Umbrella motion of 2-aminobenzothiazole

Let x measure the pyramidal distortion at the N of NH₂ in 2-aminobenzothiazole (SMILES Nc1nc2ccccc2s1), as mass-weighted distance from planarity along a relaxed path, in units of 0.65 √u Å. In cm⁻¹, on the whole line,

H = −39.9 d²/dx² + V, V = −941.9x² + 750.3x⁴.

V was fitted to MP2/def2-TZVP energies for |x| ≤ 1.0 (rms error 4 cm⁻¹); the rounded numbers define H. Bound the lowest even and odd levels, E₀ and E₁, and their difference δ. All claims are about this model, not about experiment.

Bounds, including derived ones and any figure marked "at most", are rounded outwards (lower ones down, upper ones up). Widths, ratios and the percentage come from the printed numbers.

V has minima of −295.6 at x = ±0.792, with harmonic quantum 548.3. A tangent to V as a function of x² is an oscillator that lies under it:

V ≈ −311.2 + 24.4864x² + 750.3(x² − 0.644)².

Dropping the last term gives E₀ ≥ −280, from −311.2 + √(39.9·24.4864). That falls short of the best upper bound below by 92% of the zero-point energy, 198.3. The tangent at x² = 0.74 gives E₁ ≥ −165, from −410.9 + 3√(39.9·168.544).

Bazley and Fox keep part of what was dropped: R² ≥ RPR for any projector P. For that take

V = −6310.023 + 3409.84x² + 750.3(x² − 2.9)².

Its oscillator has states |n⟩ at −6310.023 + 368.853(2n + 1), and R = x² − 2.9 has ⟨n|R|n⟩ = 0.05409(2n + 1) − 2.9 and ⟨n + 2|R|n⟩ = 0.05409√((n + 1)(n + 2)). The rest of V is 750.3R². With P on the first N states of a given parity, only finitely many levels move. For N = 1, R|0⟩ = −2.846|0⟩ + 0.07649|2⟩, so the even block is

[135.7, −163.3; −163.3, −4461.4],

with lowest eigenvalue at least −4468; the first unmoved even level is −2990. The smaller of the two bounds E₀, and is still below the tangent bound. Upper ends in the table are Ritz values in the same N + 1 states.

N | E₀ | E₁ | δ | width/final δ | time
1 | [−4468, 8] | [−3733, 147] | [−3741, 4615] | 100 | 8 ms
2 | [−3001, −58] | [−2273, 32] | [−2215, 3033] | 63 | 8 ms
4 | [−182, −96] | [−16.2, −13.9] | [79, 169] | 1.1 | 10 ms
6 | [−97.374, −97.313] | [−14.419, −14.373] | [82.89, 83.01] | 0.0014 | 10 ms
8 | [−97.315008, −97.314947] | [−14.37592, −14.37575] | [82.93902, 82.93926] | 2.9×10⁻⁶ | 10 ms
10 | [−97.31494997, −97.31494978] | [−14.37576708, −14.37576647] | [82.939182, 82.939184] | 2.4×10⁻⁸ | 10 ms

The two brackets separate at N = 4. At N = 4 the lower bound on E₀ is off by at most 85 and the upper one by at most 1.4. The last row also gives E₂ in [303.55788, 303.55790] and E₃ in [624.95635, 624.95637]. Since E₀ < V(0) = 0, the ground state of 2-aminobenzothiazole dips at planarity; the higher eigenvalues of the last row's matrices show that exactly 2 levels lie below the barrier. E₃ − E₂ is 3.9 times δ. The semiclassical estimate 548.3·exp(−0.175)/√(eπ) = 158, with the barrier integral at the harmonic level, is 1.91 times δ.

With the same V and other masses, and R chosen afresh for each:

change | kinetic coefficient | N | E₀ | δ | lower end/82.939182
D for H on the N of NH₂ | 22.1 | 10 | [−128.908, −128.907] | [31.189, 31.190] | 0.376
T for H on the N of NH₂ | 15.8 | 10 | [−146.374, −146.373] | [15.391, 15.392] | 0.186

Gaps and ratios use the printed bounds unless stated. Intermediate decimals and uncertified values are each rounded from full precision. The final bounds are the row N = 10, and the worked block is the row N = 1.